9 repelling beads joined by 11 springs

Classical beads a to i move in three dimensions. Each of the springs ab, bc, bg, bi, cd, cf, de, ef, eh, ei, fg has the energy r²/2, and each of the 36 pairs of beads adds 1/r, r being their distance. Springs can cross. Enclose the lowest energy E₀.

Bounds are rounded outwards (lower ones down, upper ones up), the best c down, and energies in other dimensions up. Gaps come from the printed bounds.

For any w > 0, 1/r ≥ m(w) − wr²/2 with m = (3/2)w^(1/3), and equality at w = 1/r³. Giving each pair a weight w leaves Σ m(w) plus a quadratic form in the positions, with the matrix Ω = L − L(w), where L is the springs' graph Laplacian and L(w) that of the weights. So Ω ⪰ 0 proves E₀ ≥ Σ m(w).

Equal weights. The degrees are 1, 4, 3, 2, 4, 3, 2, 1, 2, and det(λ − L) = λ(λ − 1)(λ − 3)(λ² − 7λ + 9)(λ⁴ − 11λ³ + 38λ² − 47λ + 17). Its lowest nonzero root, 0.6194, must cover the eigenvalue 9w of L(w), so w = 0.06882 (rounded down) and E₀ ≥ 22.12.

Paths. There are 11, 17, 7, 1 pairs at graph distances D = 1, 2, 3, 4. Try w = c/D³. By Cauchy–Schwarz a pair's r² is at most D times the sum of r² along a shortest path, so it loads each spring there by c/D², shared equally among such paths. The loads, divided by c, are
bi ei: 1 + 4/4 + 2/9 + 1/16 = 2.2847
bc ef: 1 + 4/4 + (11/6)/9 = 2.2037
ab eh: 1 + 3/4 + 3/9 + 1/16 = 2.1458
bg de: 1 + 3/4 + (5/6)/9 = 1.8426
cd fg: 1 + 2/4 + (13/6)/9 = 1.7407
cf: 1 + 2/4 + (4/3)/9 = 1.6481
Loads up to 1 keep Ω ⪰ 0, so c ≈ 0.4377. The unrounded c gives m ≈ 1.13889, 0.56944, 0.37963, 0.28472 and E₀ ≥ 25.15. Testing Ω directly allows c = 0.5392, for 26.96.

Free weights. E is convex in the Gram matrix of the beads, so its minimum in 8 dimensions is easy to find, and its unrounded distances give the best w, here rounded down.
pairs | D | r | w | m
ab eh | 1 | 1.331 | 0.424 | 1.1269
bc ef | 1 | 1.395 | 0.368 | 1.0749
bg de | 1 | 1.273 | 0.484 | 1.1777
bi ei | 1 | 1.388 | 0.373 | 1.0798
cd fg | 1 | 1.235 | 0.53 | 1.2139
cf | 1 | 1.180 | 0.608 | 1.2707
ac fh | 2 | 2.554 | 0.06 | 0.5872
ag dh | 2 | 2.234 | 0.0896 | 0.6712
ai hi | 2 | 2.421 | 0.0704 | 0.6194
bd eg | 2 | 2.416 | 0.0709 | 0.6208
be | 2 | 2.277 | 0.0847 | 0.6587
bf ce | 2 | 1.716 | 0.197 | 0.8728
cg df | 2 | 1.699 | 0.203 | 0.8816
ci fi | 2 | 1.790 | 0.174 | 0.8374
di gi | 2 | 2.070 | 0.112 | 0.7230
ad gh | 3 | 3.601 | 0.0214 | 0.4164
ae bh | 3 | 3.552 | 0.0223 | 0.4222
af ch | 3 | 3.014 | 0.0365 | 0.4976
dg | 3 | 2.714 | 0.0499 | 0.5522
ah | 4 | 4.784 | 0.00913 | 0.3135
Ω has the diagonal 0.267, 1.976, 0.824, 0.439, 1.976, 0.824, 0.439, 0.267, 0.541, and exact elimination finds only the positive pivots 0.267, 0.732, 0.465, 0.08, 0.718, 0.05, 0.003, 0.002. So E₀ ≥ 28.440. Weights of 14 digits (<0.01 s) give 28.458366, and with the best of 150 descents in 3D,
28.458366 ≤ E₀ ≤ 28.458367.

Relative to the upper bound, the gap is 22% with equal weights, 12% with paths, 5.3% with the best c and under 0.0001% with free weights. The relaxed optimum spans 3 dimensions (numerically), with Σx² = 15.8, 3.45, 2.64 along its principal axes. The best energies found in 1D (38.8109) and in 2D (29.2616) obey the same bound.